Which solvable potential comes closest to a sum of two powers?

In the continuum in three dimensions, H = −∇² + V(r) (ħ = 1, mass ½), with V(r) = √r − 0.2/r. With n radial nodes, bound the levels (n = 0, ℓ = 0), (n = 0, ℓ = 1), (n = 0, ℓ = 2) and (n = 2, ℓ = 0) by pointwise comparison with solvable potentials. Errors, in brackets, are relative to the kinetic energy.

Bounds are rounded outwards (lower ones down, upper ones up). Errors and the gap come from the printed numbers.

Let U be V plus the centrifugal term. If U − W ≥ c everywhere, min–max puts each level above c plus W's level, and U − W ≤ c puts it below. Each c is proved in interval arithmetic, for rounded parameters. Only some of the forms tried are listed. On each side the last is the best, leaving aside any that barely improves on a simpler one. Errors are measured from the middle of the node count's interval.

For n = 0, ℓ = 0, U = √r − 0.2/r, and a validated node count gives 1.7127 < E < 1.7128, with a kinetic energy near 0.418.
- The Coulomb form, W = s(s − 1)/r² − b/r, has the level −b²/(2n + 2s)². With s = 1 and b = 1.23: W = −1.23/r and U − W ≥ 1.9085, tightest at r ≈ 1.6. Adding −(1.23/2)² ≈ −0.3782 gives E ≥ 1.530 (44%).
- The Pöschl–Teller form, W = α²s(s − 1)/sinh²(αr) − α²b(b + 1) sech²(αr), has the level −α²(b − s − 2n)² if b > s + 2n. With α = 0.41, s = 0.85 and b = 2.4: W = −0.02143275/sinh²(0.41r) − 1.371696 sech²(0.41r) and U − W ≥ 2.0681, tightest at r ≈ 0.72 and 2.7. Adding −(0.41·1.55)² ≈ −0.4039 gives E ≥ 1.664 (12%).
- From below, the search found no gain from moving s away from 1 in the Coulomb form.
- The oscillator form, W = s(s − 1)/r² + b²r², has the level b(4n + 2s + 1). With s = 1 and b = 0.28: W = 0.0784r² and U − W ≤ 1.015, tightest at r ≈ 2.3. Adding 0.28·3 ≈ 0.8400 gives E ≤ 1.855 (34%).
- The trigonometric Rosen–Morse form, W = s(s − 1)α²/sin²(αr) − bα cot(αr), has the level −b²/(2n + 2s)² + α²(n + s)² inside a wall at π/α. With α = 0.5, s = 1.25 and b = 1.27: W = 0.078125/sin²(0.5r) − 0.635 cot(0.5r) and U − W ≤ 1.632, tightest at r ≈ 0.80 and 3.0. Adding 0.625² − (1.27/2.5)² ≈ 0.1326 gives E ≤ 1.765 (13%).
- From above, the search found no gain from moving s away from 1 in the oscillator form.
The gap is 24%. This is how far the two best curves lie from U:
r | 0.51 | 1.1 | 2 | 3.2 | 4.6
probability inside r | 2% | 15% | 50% | 85% | 98%
Pöschl–Teller, below | 0.050 | 0.024 | 0.018 | 0.011 | 0.156
trigonometric Rosen–Morse, above | 0.102 | 0.015 | 0.020 | 0.002 | 0.239

For n = 0, ℓ = 1, U = √r − 0.2/r + 2/r², and a validated node count gives 2.2331 < E < 2.2332, with a kinetic energy near 0.488.
- Coulomb, with s = 2 and b = 2.73: W = 2/r² − 2.73/r and U − W ≥ 2.5751, tightest at r ≈ 2.9. Adding −(2.73/4)² ≈ −0.4658 gives E ≥ 2.109 (25%).
- Pöschl–Teller, with α = 0.21, s = 1.76 and b = 5.59: W = 0.05898816/sinh²(0.21r) − 1.62456021 sech²(0.21r) and U − W ≥ 2.8667, tightest at r ≈ 1.9 and 4.5. Adding −(0.21·3.83)² ≈ −0.6469 gives E ≥ 2.219 (2.9%).
- Oscillator, with s = 2 and b = 0.197: W = 2/r² + 0.038809r² and U − W ≤ 1.3389, tightest at r ≈ 3.6. Adding 0.197·5 ≈ 0.9850 gives E ≤ 2.324 (19%).
- Trigonometric Rosen–Morse, with α = 0.28, s = 2.49 and b = 3: W = 0.29087184/sin²(0.28r) − 0.84 cot(0.28r) and U − W ≤ 2.1246, tightest at r ≈ 1.9 and 4.5. Adding 0.6972² − (3/4.98)² ≈ 0.1232 gives E ≤ 2.248 (3.0%).

For n = 0, ℓ = 2, U = √r − 0.2/r + 6/r², and a validated node count gives 2.60928 < E < 2.60929, with a kinetic energy near 0.551.
- Coulomb, with s = 3 and b = 4.38: W = 6/r² − 4.38/r and U − W ≥ 3.0443, tightest at r ≈ 4.1. Adding −(4.38/6)² ≈ −0.5329 gives E ≥ 2.511 (18%).
- Pöschl–Teller, with α = 0.15, s = 2.66 and b = 8.55: W = 0.099351/sinh²(0.15r) − 1.83718125 sech²(0.15r) and U − W ≥ 3.38299, tightest at r ≈ 2.9 and 5.9. Adding −(0.15·5.89)² ≈ −0.78057 gives E ≥ 2.6024 (1.2%).
- Oscillator, with s = 3 and b = 0.16: W = 6/r² + 0.0256r² and U − W ≤ 1.5599, tightest at r ≈ 4.7. Adding 0.16·7 ≈ 1.1200 gives E ≤ 2.680 (13%).
- Trigonometric Rosen–Morse, with α = 0.2, s = 3.76 and b = 5.01: W = 0.415104/sin²(0.2r) − 1.002 cot(0.2r) and U − W ≤ 2.49479, tightest at r ≈ 3.0 and 5.7. Adding 0.752² − (5.01/7.52)² ≈ 0.12165 gives E ≤ 2.6165 (1.3%).

For n = 2, ℓ = 0, U = √r − 0.2/r, and a validated node count gives 2.9968 < E < 2.9969, with a kinetic energy near 0.632.
- Pöschl–Teller, with α = 0.18, s = 0.79 and b = 8.2: W = −0.00537516/sinh²(0.18r) − 2.444256 sech²(0.18r) and U − W ≥ 3.2903, tightest at r ≈ 0.73 and 7.4. Adding −(0.18·3.41)² ≈ −0.3768 gives E ≥ 2.913 (13%).
- Oscillator, with s = 1 and b = 0.12: W = 0.0144r² and U − W ≤ 1.9125, tightest at r ≈ 6.8. Adding 0.12·11 ≈ 1.3200 gives E ≤ 3.233 (37%).
- Trigonometric Rosen–Morse, with α = 0.23, s = 1.74 and b = 3.09: W = 0.06811404/sin²(0.23r) − 0.7107 cot(0.23r) and U − W ≤ 2.5344, tightest at r ≈ 1.1 and 7.9. Adding 0.8602² − (3.09/7.48)² ≈ 0.5693 gives E ≤ 3.104 (17%).

By these comparisons, the step from (n = 0, ℓ = 2) up to (n = 2, ℓ = 0) is between 0.29 and 0.51, which proves their order.